Closing an energy window from both sides: 10 electrons in 7 orbitals of nitrous acid with its O1–N bond stretched to 1.55 Å

Nitrous acid (HNO₂, SMILES ON=O, with its heavy atoms numbered from the left), with its O1–N bond stretched from 1.33 to 1.55 Å. It lies in the xy plane. Bond lengths in Å: N–O3 1.19. We keep 10 electrons in 7 localized RHF/def2-SVP orbitals, and freeze the other 14. Filled in the mean field: 1 = sp(O3), 2 = sp(O1), 3 = πz(N–O3), 4 = p(O3), 5 = σ(O1–N). Empty: 6 = πz*(N–O3), 7 = σ*(O1–N).

H = Σ h_pq E_pq + ½ Σ (pq|rs)(E_pq E_rs − δ_qr E_ps), where E_pq = a_p†a_q + b_p†b_q, and a and b annihilate up and down electrons. Our bounds are for this finite model, defined by these rounded integrals, with h_pq = h_qp, (pq|rs) = (qp|rs) = (rs|pq) and all others zero. Repulsion integrals under 8 were replaced by their mean field. All energies are in millihartree.
h11 = −5197, h22 = −4090, h33 = −4684, h44 = −4911, h55 = −4472, h66 = −4228, h77 = −3945, h12 = 1, h14 = 34, h15 = 29, h17 = −15, h24 = −26, h25 = −224, h27 = −184, h36 = 422, h45 = 89, h47 = 175, h57 = 60
(11|11) = 878, (11|22) = 187, (11|33) = 580, (11|44) = 720, (11|55) = 264, (11|66) = 502, (11|77) = 322, (22|22) = 898, (22|33) = 234, (22|44) = 219, (22|55) = 558, (22|66) = 283, (22|77) = 507, (33|33) = 600, (33|44) = 586, (33|55) = 364, (33|66) = 564, (33|77) = 421, (44|44) = 757, (44|55) = 317, (44|66) = 511, (44|77) = 375, (55|55) = 706, (55|66) = 434, (55|77) = 639, (66|66) = 602, (66|77) = 497, (77|77) = 648
(13|13) = 68, (14|14) = 113, (16|16) = 56, (17|17) = 13, (25|25) = 42, (27|27) = 42, (34|34) = 26, (36|36) = 179, (37|37) = 11, (45|45) = 12, (46|46) = 15, (47|47) = 48, (56|56) = 14, (57|57) = 198, (67|67) = 23
(11|17) = −19, (11|27) = 14, (11|36) = −202, (11|47) = −121, (11|57) = −56, (22|14) = −8, (22|17) = 11, (22|24) = −12, (22|25) = 10, (22|27) = −9, (22|36) = 46, (22|45) = 40, (22|47) = 65, (22|57) = 183, (33|27) = 24, (33|36) = −63, (33|45) = −24, (33|47) = −45, (33|57) = −98, (44|17) = −10, (44|27) = 18, (44|36) = −151, (44|45) = −13, (44|47) = −107, (44|57) = −65, (55|14) = −9, (55|15) = −9, (55|17) = 16, (55|24) = 9, (55|25) = 42, (55|27) = 47, (55|36) = 94, (55|45) = 10, (55|47) = 75, (55|57) = 42, (66|24) = 8, (66|27) = 30, (66|36) = 30, (66|45) = −27, (66|47) = −9, (66|57) = −120, (77|15) = −8, (77|17) = 11, (77|25) = 24, (77|27) = 40, (77|36) = 98, (77|47) = 62, (77|57) = −23
(13|16) = −60, (14|17) = −35, (17|36) = 9, (24|25) = 8, (24|27) = 9, (25|27) = 39, (25|57) = 15, (27|36) = 10, (27|57) = −8, (34|46) = −17, (34|67) = 10, (35|37) = −8, (35|56) = 9, (35|67) = −11, (36|45) = −13, (36|47) = 70, (36|57) = −44, (37|56) = −10, (37|67) = 12, (45|57) = 44, (47|57) = 9, (56|67) = −15

We want a narrow window on the energy E of the lowest singlet. Is the lower bound or the trial state more at fault? The variational 2-RDM (two-electron reduced density matrix) lower bound, or bootstrap, is a semidefinite program. Its unknowns are the one- and two-body moments (expectation values), and it minimizes ⟨H⟩ under conditions that the true state meets. The moments that it finds, the minimizer, need not be those of any state. They can be taken real, and averaged over spin rotations and the changes of orbitals' signs that leave H unchanged. We start with the sum rules ⟨N⟩ = 10, ⟨E_pq N⟩ = 10⟨E_pq⟩ and ⟨S²⟩ = 0, and with ⟨O†O⟩ ≥ 0 for every O that removes two electrons (the P condition), adds two (Q) or moves one (G). At each step we try further conditions, going on to larger ones, up to a limit, if none gains much. We shortlist them by their results, and from that list keep the cheapest that gains at least two thirds as much as the best. We then try some larger trial states, and take the smallest that would gain more than that condition did. As if full CI were out of reach, we allow at most 166 coefficients.

For orbital 1, say, α1 = a1†a1, β1 = b1†b1, α1′ = 1 − α1, n1 = E11, m1 = 2 − n1, S1 is its spin, and z1 and d1 project on zero and double occupation. A configuration lists the number of electrons in each orbital. The upper bound comes from a cheap configuration-interaction (CI) trial state, here CI in the configurations 2222200, 2202220, 2222002, 2211211, 2212111, 0222220, 2220202, 2022202 and 2112211, at −27353.171. Its main configurations, with their weights rounded down, are 2222200 93.9%, 2202220 3.3%, 2222002 1.7%, 2211211 0.60%, 2212111 0.19%, 0222220 0.05%. We start from the minimizer's likeliest configuration, and add others, now and later, in order of their gains in perturbation theory. Numbers are computed in floating point unless they are called proved. Proved bounds are rounded outwards. Unproved energies and gains can be off by 1 in their last digit, as we round them so that they add up. Working uses the printed numbers, an expectation value given without working uses the unrounded moments, and a 0 may be a small number rounded.

Step 1. P, Q and G give −27365.672, which leaves a gap of 12.501. We show a few of the moments, rounded, in units of 10⁻⁴. We mostly pick ones that differ a lot from the trial state's, or that a test below depends on.
moment | meaning | trial state | minimizer
n6 | electrons in πz*(N–O3) | 761 | 997
n7 | electrons in σ*(O1–N) | 440 | 690
m1n6 | holes in sp(O3) times electrons in πz*(N–O3) | 20 | 27
m3n6 | holes in πz(N–O3) times electrons in πz*(N–O3) | 1418 | 1782
n6n7 | electrons in πz*(N–O3) times electrons in σ*(O1–N) | 82 | 277
E63 | an electron from πz(N–O3) to πz*(N–O3) | 0 | 317
E75² | a pair from σ(O1–N) to σ*(O1–N) | −2543 | −2889
Against the trial state, the minimizer changes the terms of H that move no electrons by +27.73. Among the others, it saves most on moving an electron from πz(N–O3) to πz*(N–O3) (−7.57), then a pair from σ(O1–N) to σ*(O1–N) (−6.86), then two electrons from πz(N–O3) and p(O3) to πz*(N–O3) and σ*(O1–N) (−5.77).
With K = n6 + n7 electrons excited, ⟨K(K − 1)⟩/⟨K⟩ would be 1 for double excitations alone. It is 1.00 in the trial state and 1.16 in the minimizer, whose excitations come in larger bunches.

Erdahl's T1 condition is ⟨O†O + OO†⟩ ≥ 0 for any sum O of products of three annihilators. The three-body terms cancel. T2 is like T1, but for products of a creator followed by two annihilators. The negative eigenvalues of the whole T1 matrix, over spin orbitals, add up to −365 in those units, with most weight on products of the orbitals 567 (20%), 357 (11%), 366 (10%) and 367 (8%). Those of T2 add up to −2312, led by 6†57 (7%), 3†57 (7%), 7†67 (5%) and 5†56 (5%).

To find the numbered tests, we scan thousands of simple inequalities at the minimizer, and pick a few that it breaks, favouring short ones with a large estimated gain.

(1) X = n6 − m1 − m3, the electrons in sp(O3), πz(N–O3) and πz*(N–O3) less 4, takes integer values, so X² ≥ X.
⟨X⟩ = ⟨n6 − m1 − m3⟩ = 997 − 14 − 948 = 35
⟨X²⟩ = ⟨m1 + m3 + n6 + 2 z1 + 2 z3 + 2 d6 + 2 m1m3 − 2 m1n6 − 2 m3n6⟩ = 14 + 948 + 997 + 2(6) + 2(397) + 2(433) + 2(1) − 2(27) − 2(1782) = 15
⟨½X(X − 1)⟩ = ½(15) − ½(35) = −10, which is impossible. The trial state gives 0.

(2) This tests the amplitude for moving two electrons from σ(O1–N) and πz*(N–O3) to πz(N–O3) and σ*(O1–N) with the T2 operators u = E76a3, v = E73a6 and w = E53a3, writing (u,v) for ⟨u†v + vu†⟩.
(u,u) = ⟨n6 − ½ m3n6 + ½ m3n7 − ½ n6n7 − 2 S6·S7⟩ = 997 − ½(1782) + ½(214) − ½(277) − 2(−11) = 96.5
(v,v) = ⟨n6 − ½ m3n6 + ½ m3n7 − ½ n6n7 − 2 S3·S7⟩ = 997 − ½(1782) + ½(214) − ½(277) − 2(−3) = 80.5
(w,w) = ⟨½ m5 + z3 − ½ m3m5⟩ = ½(500) + 397 − ½(118) = 588
(u,v) = ⟨−½ n6 + ¼ m3n6 − ¼ m3n7 + ¼ n6n7 − S3·S6 + S3·S7 + S6·S7⟩ = −½(997) + ¼(1782) − ¼(214) + ¼(277) − (−86) + (−3) + (−11) ≈ 35
(u,w) = ⟨½ E35E76⟩ = ½(470) = 235
(v,w) = ⟨−½ E35E76 − ½ E75E36⟩ = −½(470) − ½(−224) = −123
For O = 4u − 3v − 2w, (O,O) = 16(96.5) + 9(80.5) + 4(588) − 24(35) − 16(235) + 12(−123) = −1455.5, which is impossible. The trial state gives 716. Mixing in 1455.5/2171.5 ≈ 67% of the trial state would repair it, so alone it can close at most that much of the gap.

Braces limit O to some orbitals. Three sets in braces give the orbitals for each of O's three factors. Doublet or quartet limits O to that spin. We can ask that a few orbitals have a positive reduced density matrix, with only the electron numbers and spins that the other orbitals can complete. Its higher moments are new unknowns, shared with any other condition on those orbitals.
A condition's cost is its number of Lagrange multipliers: one for an equation or inequality, and r(r + 1)/2 for each spin block with r rows, which makes 3724 for P, Q and G. Its least eigenvalue is that of its matrix at the current minimizer, in the moments' units, with a row for each distinct product of operators. Its gain is the rise in the bound when we add it and solve again. A density matrix has a row for each allowed state. Higher moments are chosen to make the least eigenvalue as large as possible, even where kept conditions share them.
To search for good orbitals for a type of condition, we estimate the gains of many choices, solve with up to three of the most promising, and list the best. Other candidates may just take the orbitals of a numbered test. In all we solve with 11 conditions, and list 6.
condition | cost | least eigenvalue | gain
(2) alone | 1 | – | 0.188
T2 on {5,7}†{3}{3,6} | 24 | −19 | 0.198
quartet T2 on {1,4,6} | 45 | −0.30 | 0.018
T2 on {4,5,7}†{3}{3,6} | 51 | −21 | 0.245
density matrix of {1,3,6} | 91 | −0.81 | 0.073
T1 on {3,5,6,7} | 220 | −25 | 0.339
We keep T2 on {4,5,7}†{3}{3,6}, and the gap falls to 12.256.

We can also lower the upper bound. The trial state has 12 coefficients, one for each spin-adapted configuration, and we try some with more.
trial state | coefficients | fall in energy
the same CI with 2202022 and 2201221 added | 14 | 3.705
the same CI with 2202022, 2201221, 2212210 and 2122102 added | 16 | 6.177
CISD (up to two electrons moved from 2222200) | 66 | 5.319
multireference CISD (up to two electrons moved from 2222200 or 2202220) | 100 | 8.941
We move to the same CI with 2202022 and 2201221 added, at −27356.876, and the gap falls to 8.551.

Step 2.
moment | meaning | trial state | minimizer
m4 | holes in p(O3) | 96 | 196
n7 | electrons in σ*(O1–N) | 501 | 681
m3n6 | holes in πz(N–O3) times electrons in πz*(N–O3) | 1630 | 1762
E63 | an electron from πz(N–O3) to πz*(N–O3) | −43 | 311
E35E76 | electrons from σ(O1–N) to πz(N–O3) and from πz*(N–O3) to σ*(O1–N) | 281 | 392

The negative eigenvalues of T1 add up to −229, led by 567 (18%), 357 (14%), 366 (13%) and 577 (10%). Those of T2 add up to −1624, led by 6†57 (7%), 3†57 (7%), 7†67 (5%) and 5†56 (5%).

(3) This tests the amplitude for moving two electrons from σ(O1–N) and πz*(N–O3) to πz(N–O3) and σ*(O1–N) with the T2 operators u = a5†a3a6, v = b7†a6b6 and w = b3†b5a6.
(u,u) = ⟨α3α5′α6 + α3′α5α6′⟩ = ⟨½ m3 − ¼ m3m5 − ¼ m3n6 + ¼ m5n6 − ⅓ S3·S5 + ⅓ S3·S6 − ⅓ S5·S6⟩ = 13
(v,v) = ⟨α6β6β7′ + α6′β6′β7⟩ = ⟨½ n7 + d6 − ½ n6n7⟩ = 641
(w,w) = ⟨β3′β5α6 + β3β5′α6′⟩ = ⟨½ m5 − ¼ m3m5 + ¼ m3n6 − ¼ m5n6 − ⅓ S3·S5 + ⅓ S3·S6 − ⅓ S5·S6⟩ = 605
(u,v) = ⟨−a3†b7†b6a5⟩ = ⟨−⅓ E35E76 − ⅙ E75E36⟩ = −96
(u,w) = ⟨a5†b5†b3a3⟩ = ⟨½ E53²⟩ = 53
(v,w) = ⟨−b5†b7†b6b3⟩ = ⟨−⅙ E53E76 + ⅙ E73E56⟩ = 0
For O = 14u + 2v − w, (O,O) = 196(13) + 4(641) + 605 + 56(−96) − 28(53) − 4(0) = −1143, which is impossible. The trial state gives 800. So alone it can close at most 1143/1943 ≈ 59% of the gap.

We solve with 11 conditions, and list 5.
condition | cost | least eigenvalue | gain
(3) alone | 1 | – | 0.053
quartet T1 on {1,2,3,4,5} | 55 | 9232 | 0.000
T2 on {3,5,7}†{6}{3,5,6} | 141 | −9.5 | 0.081
T1 on {3,5,6,7} | 220 | −16 | 0.150
quartet T2 on {3,5,6,7} | 300 | −18 | 0.287
We keep quartet T2 on {3,5,6,7}, and the gap falls to 8.264.

trial state | coefficients | fall in energy
CI with no singly occupied orbital (DOCI) | 21 | −12.419
the same CI with 2122102, 2221102, 2212210, 2221201, 2210212, 2222101, 1212211 and 2222020 added | 23 | 5.089
CISD (up to two electrons moved from 2222200) | 66 | 1.614
multireference CISD (up to two electrons moved from 2222200, 2202220 or 2222002) | 131 | 5.630
We move to the same CI with 2122102, 2221102, 2212210, 2221201, 2210212, 2222101, 1212211 and 2222020 added, at −27361.965, and the gap falls to 3.175.

Step 3.
moment | meaning | trial state | minimizer
m4 | holes in p(O3) | 147 | 198
n6 | electrons in πz*(N–O3) | 915 | 995
m3n6 | holes in πz(N–O3) times electrons in πz*(N–O3) | 1672 | 1761
m5n7 | holes in σ(O1–N) times electrons in σ*(O1–N) | 883 | 955
E63E74 | electrons from πz(N–O3) to πz*(N–O3) and from p(O3) to σ*(O1–N) | −1845 | −1959
Against the trial state, the minimizer changes the terms of H that move no electrons by +7.69. Among the others, it saves most on moving two electrons from πz(N–O3) and p(O3) to πz*(N–O3) and σ*(O1–N) (−1.61), then a pair from σ(O1–N) to σ*(O1–N) (−1.45), then two electrons from πz(N–O3) and σ(O1–N) to πz*(N–O3) and σ*(O1–N) (−1.25).

The negative eigenvalues of T1 add up to −207, led by 366 (15%), 567 (14%), 357 (12%) and 477 (10%). Those of T2 add up to −1425, led by 6†57 (8%), 7†67 (5%), 3†57 (5%) and 5†56 (5%).

(4) This tests the amplitude for moving two electrons from πz(N–O3) and p(O3) to πz*(N–O3) and σ*(O1–N) with the T2 operators u = b3†a5a7, v = b6†a5a7 and w = b6†a4a5.
(u,u) = ⟨β3′α5α7 + β3α5′α7′⟩ = ⟨½ m5 − ¼ m3m5 + ¼ m3n7 − ¼ m5n7 + ⅓ S3·S5 + ⅓ S3·S7 + ⅓ S5·S7⟩ = 25
(v,v) = ⟨α5β6′α7 + α5′β6α7′⟩ = ⟨½ n7 + ¼ m5n6 − ¼ m5n7 − ¼ n6n7 + ⅓ S5·S6 + ⅓ S5·S7 + ⅓ S6·S7⟩ = 63
(w,w) = ⟨α4α5β6′ + α4′α5′β6⟩ = ⟨1 − ½ m4 − ½ m5 − ½ n6 + ¼ m4m5 + ¼ m4n6 + ¼ m5n6 + ⅓ S4·S5 + ⅓ S4·S6 + ⅓ S5·S6⟩ = 9231
(u,v) = ⟨b6†b3α5′ − b6†b3α7⟩ = ⟨⅓ E63m5 − ⅓ E63n7 − ⅙ E65E53 − ⅙ E73E67⟩ = 30
(u,w) = ⟨a7†b6†b3a4⟩ = ⟨⅓ E63E74 + ⅙ E73E64⟩ = −482
(v,w) = ⟨−a7†a4 + a7†a4α5′ + a7†a4β6⟩ = ⟨−½ E74 + ⅙ E74m5 + ⅓ E74n6 + ⅙ E75E54 + ⅙ E64E76⟩ = −215
For O = 20u − 6v + w, (O,O) = 400(25) + 36(63) + 9231 − 240(30) + 40(−482) − 12(−215) = −2401, which is impossible. The trial state gives 1560.

(5) X = n6 − m3, the electrons in πz(N–O3) and πz*(N–O3) less 2, takes integer values, so X² ≥ X.
⟨X⟩ = ⟨n6 − m3⟩ = 995 − 939 = 56
⟨X²⟩ = ⟨m3 + n6 + 2 z3 + 2 d6 − 2 m3n6⟩ = 939 + 995 + 2(394) + 2(420) − 2(1761) = 40
⟨½X(X − 1)⟩ = ½(40) − ½(56) = −8, which is impossible. The trial state gives 6.1. So alone it can close at most 8/14.1 ≈ 57% of the gap.

We solve with 14 conditions, and list 9.
condition | cost | least eigenvalue | gain
(5) alone | 1 | – | 0.033
(4) with any coefficients | 6 | −5.3 | 0.050
(5) for every choice of orbitals | 21 | – | 0.033
T1 on {3,5,6,7} | 220 | −10 | 0.060
quartet T2 on {4,5,6,7} | 300 | −9.1 | 0.080
quartet T1 | 630 | 1.6 | 0.000
T1 on {3,4,5,6,7} | 875 | −20 | 0.191
T1 on {3,5}{2,4,6,7}{2,3,4,5,6,7} | 1312 | −23 | 0.299
T2 on {2,3,4,5,6,7}†{5,6}{3,6,7} | 2676 | −14 | 0.172
We keep T1 on {3,5}{2,4,6,7}{2,3,4,5,6,7}, and the gap falls to 2.876.

trial state | coefficients | fall in energy
the same CI with 2211112 and 2122201 added | 26 | 0.472
the same CI with 2211112, 2122201, 2102122, 2212012, 2220220, 2121202, 2002222 and 2202202 added | 32 | 0.885
multireference CISD (up to two electrons moved from 2222200 or 2202220) | 100 | 0.147
CI with at most two singly occupied orbitals | 126 | −12.870
We move to the same CI with 2211112 and 2122201 added, at −27362.437, and the gap falls to 2.404.

Step 4. The unit is now 10⁻⁵.
moment | meaning | trial state | minimizer
n6 | electrons in πz*(N–O3) | 9137 | 9852
z1 | sp(O3) empty | 55 | 68
S4·S6 | spin correlation of p(O3) and πz*(N–O3) | −14 | −103
E41 | an electron from sp(O3) to p(O3) | −76 | −140
E73E64 | electrons from πz(N–O3) to σ*(O1–N) and from p(O3) to πz*(N–O3) | 9622 | 10695

The negative eigenvalues of T1 add up to −690, led by 477 (21%), 366 (13%), 567 (12%) and 467 (9%). Those of T2 add up to −9786, led by 7†67 (4%), 3†36 (4%), 5†47 (4%) and 3†57 (4%).

(6) This tests the amplitude for moving an electron from sp(O3) to p(O3) with the T2 operators u = b1†a1a4 and v = b4†a1a4.
(u,u) = ⟨α1β1′α4 + α1′β1α4′⟩ = ⟨½ m1 − z1 + ⅔ S1·S4⟩ = 3.5
(v,v) = ⟨α1α4β4′ + α1′α4′β4⟩ = ⟨½ m4 − z4 + ⅔ S1·S4⟩ = 736.9
(u,v) = ⟨−b4†b1 + b4†b1α1′ + b4†b1α4′⟩ = ⟨−½ E41 + ½ m4E41 + ½ E41m1⟩ = 73.9
For O = 11u − v, (O,O) = 121(3.5) + 736.9 − 22(73.9) ≈ −465, which is impossible. The trial state gives 195. So alone it can close at most 465/660 ≈ 70% of the gap.

We solve with 13 conditions, and list 7.
condition | cost | least eigenvalue | gain
(6) alone | 1 | – | 0.015
T2 on {1,4}†{1}{4} | 13 | −3.9 | 0.015
quartet T2 on {3,4,6,7} | 300 | −43 | 0.035
density matrix of {3,4,6,7} | 507 | −9.0 | 0.467
T1 on {3,4,5,6,7} | 875 | −52 | 0.041
T2 on {3,4,5,6,7}†{3,5}{6,7} | 1030 | −38 | 0.022
T1 on {2,3,4,5,6,7} | 2695 | −108 | 0.215
We keep the density matrix of {3,4,6,7}, and the gap falls to 1.937.

trial state | coefficients | fall in energy
the same CI with 2102122 and 2121202 added | 28 | 0.188
the same CI with 2102122, 2121202, 2220220 and 2212012 added | 30 | 0.318
the same CI with 2102122, 2121202, 2220220, 2212012, 2002222, 2202202, 0221221 and 0222022 added | 34 | 0.486
CISDT (up to three electrons moved from 2222200) | 146 | −1.565
We move to the same CI with 2102122, 2121202, 2220220, 2212012, 2002222, 2202202, 0221221 and 0222022 added, at −27362.923, and the gap falls to 1.451.

Step 5.
moment | meaning | trial state | minimizer
n6 | electrons in πz*(N–O3) | 9235 | 9649
z1 | sp(O3) empty | 60 | 74
S2·S6 | spin correlation of sp(O1) and πz*(N–O3) | 5 | −59
E41 | an electron from sp(O3) to p(O3) | −76 | −183
E63E75 | electrons from πz(N–O3) to πz*(N–O3) and from σ(O1–N) to σ*(O1–N) | 6512 | 7578
Against the trial state, the minimizer changes the terms of H that move no electrons by +3.13. Among the others, it saves most on moving two electrons from πz(N–O3) and σ(O1–N) to πz*(N–O3) and σ*(O1–N) (−1.09), then an electron from πz(N–O3) to πz*(N–O3) (−0.41), then two electrons from πz(N–O3) and p(O3) to πz*(N–O3) and σ*(O1–N) (−0.40).

The negative eigenvalues of T1 add up to −504, led by 477 (19%), 366 (16%), 567 (15%) and 466 (9%). Those of T2 add up to −7575, led by 3†36 (4%), 6†57 (4%), 7†67 (3%) and 3†57 (3%).

(7) This tests the amplitude for moving an electron from sp(O3) to p(O3) with the T2 operators u = b1†a1a4 and v = b4†a1a4.
(u,u) = ⟨α1β1′α4 + α1′β1α4′⟩ = ⟨½ m1 − z1 + ⅔ S1·S4⟩ = 7.5
(v,v) = ⟨α1α4β4′ + α1′α4′β4⟩ = ⟨½ m4 − z4 + ⅔ S1·S4⟩ = 728.8
(u,v) = ⟨−b4†b1 + b4†b1α1′ + b4†b1α4′⟩ = ⟨−½ E41 + ½ m4E41 + ½ E41m1⟩ = 89.5
For O = 8u − v, (O,O) = 64(7.5) + 728.8 − 16(89.5) ≈ −223, which is impossible. The trial state gives 257.

We solve with 12 conditions, and list 7.
condition | cost | least eigenvalue | gain
(7) with any coefficients | 3 | −3.4 | 0.009
density matrix of {1,4} | 15 | −0.86 | 0.009
density matrix of {3,5,6,7} | 507 | −6.4 | 0.479
quartet T1 | 630 | 17 | 0.000
T1 on {1,2,4,5,7} | 875 | −49 | 0.038
T1 on {2,3,4,5,6,7} | 2695 | −71 | 0.172
quartet T2 on {2,3,4,5,6,7} | 4095 | −89 | 0.488
We keep the density matrix of {3,5,6,7}, and the gap falls to 0.972.

trial state | coefficients | fall in energy
the same CI with 0222202 and 2111212 added | 37 | 0.045
the same CI with 0222202, 2111212, 0222121 and 1222102 added | 39 | 0.063
the same CI with 0222202, 2111212, 0222121, 1222102, 2221120, 2200222, 2221021 and 2220022 added | 43 | 0.098
The condition gained more, so the trial state stays.

We stop here, at our limit of five steps.

T2′ extends T2 by letting each of its two squares add its own single annihilators, on any of the same orbitals, to O.
These five additions cost 2677. Leaving out each addition in turn would lose 0.000, 0.000, 0.053, 0.463 and 0.479. So quartet T2 on {3,5,6,7}, for one, could now be dropped. For comparison, with the last trial state, P, Q and G would leave 1.614 with all of T1 at a cost of 6958, or 0.207 with all of T2′ at a cost of 74781.

For the conditions that we kept, the Lagrange multipliers write H as a constant plus terms with nonnegative expectation values (a sum-of-squares certificate, too long to print). Rounding them and the trial state, checking in exact arithmetic and rounding the result outwards proves −27363.895 ≤ E ≤ −27362.922.
Evaluating the certificate in the trial state shows where the remaining gap is, rounded so as to add up: 0.017 in P, 0.370 in Q, 0.290 in G, 0.053 in T1 on {3,5}{2,4,6,7}{2,3,4,5,6,7}, 0.163 in the density matrix of {3,4,6,7} and 0.079 in the density matrix of {3,5,6,7}. The other conditions have under 0.001 each. Full CI, which is affordable here, gives −27363.063, so 0.140 of the gap is the trial state's own error.